Lowest energy at 8 flux quanta per cell in a square lattice with plane group p4mm

A spinless charge in the infinite plane has H = (−i∇ − A)² + V, with

V = 0.2 C₁ − 0.3 C₂
C₁ = cos x + cos y
C₂ = cos 2x cos 2y

Lengths are in units of a/2π and energies of (2πħ/a)²/2m, for a square of side a. Reciprocal vectors G = (h, j) have integer entries, and |G|² = h² + j². The field B = curl A is uniform, and B times the cell's area is 2π × 8. Bound the bottom E₀ of the spectrum.

Bounds are rounded outwards (lower ones down, upper ones up) unless marked ≈, and the factors exp(−X/2) and √(1 − exp(−X)) below are rounded up. Percentages come from the printed numbers.

The cell's area is 4π², so B ≈ 1.2732395, and without V the Landau levels are (2n + 1)B. Term by term, V ≥ v = −(0.2×2 + 0.3×1) = −0.7. Hence E₀ ≥ B + v ≥ 0.573. By the diamagnetic inequality, E₀ is also at least its value with no field, which plane waves put above −0.043. To mix the two, let K = (−i∇ − A)² ≥ B and write H = 0.9K + (0.1K + V). The bracket is at least the bottom of −0.1∇² + V, which plane waves put above −0.278. So E₀ ≥ 0.9B − 0.278 ≥ 0.867, better than either.

Let P project on the lowest Landau level. It turns a wave exp(iG·r) into exp(−X/2) times a unitary, with X = |G|²/2B. These are the waves of V and V²:

wave | G² | sum of coefficients' sizes ≤ | X | exp(−X/2) ≤
C₁ | 1 | 2 | 0.3927 | 0.822
C₂ | 8 | 1 | 3.142 | 0.208
C₃ = cos x cos y | 2 | 1 | 0.785 | 0.676
C₄ = cos 2x + cos 2y | 4 | 2 | 1.571 | 0.456
C₅ = cos 2x cos y + cos x cos 2y | 5 | 2 | 1.963 | 0.375
C₆ = cos 3x cos 2y + cos 2x cos 3y | 13 | 2 | 5.11 | 0.078
C₇ = cos 4x + cos 4y | 16 | 2 | 6.28 | 0.044
C₈ = cos 4x cos 4y | 32 | 1 | 12.6 | 0.002

So ‖PVP‖ ≤ 0.4×0.822 + 0.3×0.208 = 0.3912. Each wave leaks out of the level with amplitude √(1 − exp(−X)), so the squared coupling to higher levels is at most (0.4×0.57 + 0.3×0.979)² ≤ 0.273. It's also at most ‖PV²P‖, and
V² = 0.0625 + 0.08 C₃ + 0.02 C₄ − 0.06 C₅ − 0.06 C₆ + 0.0225 C₇ + 0.0225 C₈
makes that at most 0.0625 + 0.08×0.676 + 0.04×0.456 + 0.12×0.375 + 0.12×0.078 + 0.045×0.044 + 0.0225×0.002 ≤ 0.192. The two blocks of H are at least B − 0.3912 ≥ 0.8820 and 3B + v ≥ 3.1197. The 2×2 matrix with that diagonal and squared coupling 0.192 gives E₀ ≥ 0.799, which is no improvement. From above, the level's Gaussian state damps each wave by exp(−X). Centred at (1, 1)π, where C₁ ≈ −2.00 and C₂ ≈ 1.00, it gives E₀ ≤ 0.991.

The unitaries for (1, 0) and (0, 1) commute up to exp(±2πi × 1/8), so they reduce to 8×8 clock and shift matrices, times phases exp(iθ₁) and exp(iθ₂). Now let P keep N levels. At each θ, Ritz's method gives an upper bound. Any E < (2N + 1)B + v is a lower one if no eigenvalue falls below it on subtracting [PV²P − (PVP)²]/[(2N + 1)B + v − E] (Schur). The best state's energy is stationary in θ, so a grid of half-spacing δ misses it by at most ½Σ|V(G)|(|h| + |j|)²δ² ≈ 2.60δ², an allowance that the lower bounds include.

N | (2N + 1)B + v | E₀ ≥ | E₀ ≤ | width/(B − E₀) | allowance for θ | time
1 | 3.12 | 0.968 | 0.990 | 7.4% | 0.00014 | 1.7 s
2 | 5.67 | 0.9754 | 0.9806 | 1.8% | 0.00014 | 2.1 s
4 | 10.76 | 0.9770 | 0.9781 | 0.37% | 0.00014 | 3.4 s
8 | 20.95 | 0.97724 | 0.97740 | 0.054% | 0.00014 | 12 s

So 0.97724 ≤ E₀ ≤ 0.97740, and the lattice lowers the energy by between 0.29583 and 0.29600. The lowest level's upper bound alone finds 96% of the proved 0.29583. At other fields:

flux quanta | B | E₀ | B − E₀
0 | 0 | [−0.043, −0.042] | [0.042, 0.043]
4 | 0.6366 | [0.427, 0.428] | [0.208, 0.210]
8 | 1.2732395 | [0.97724, 0.97740] | [0.29583, 0.29600]
16 | 2.5465 | [2.146, 2.147] | [0.399, 0.401]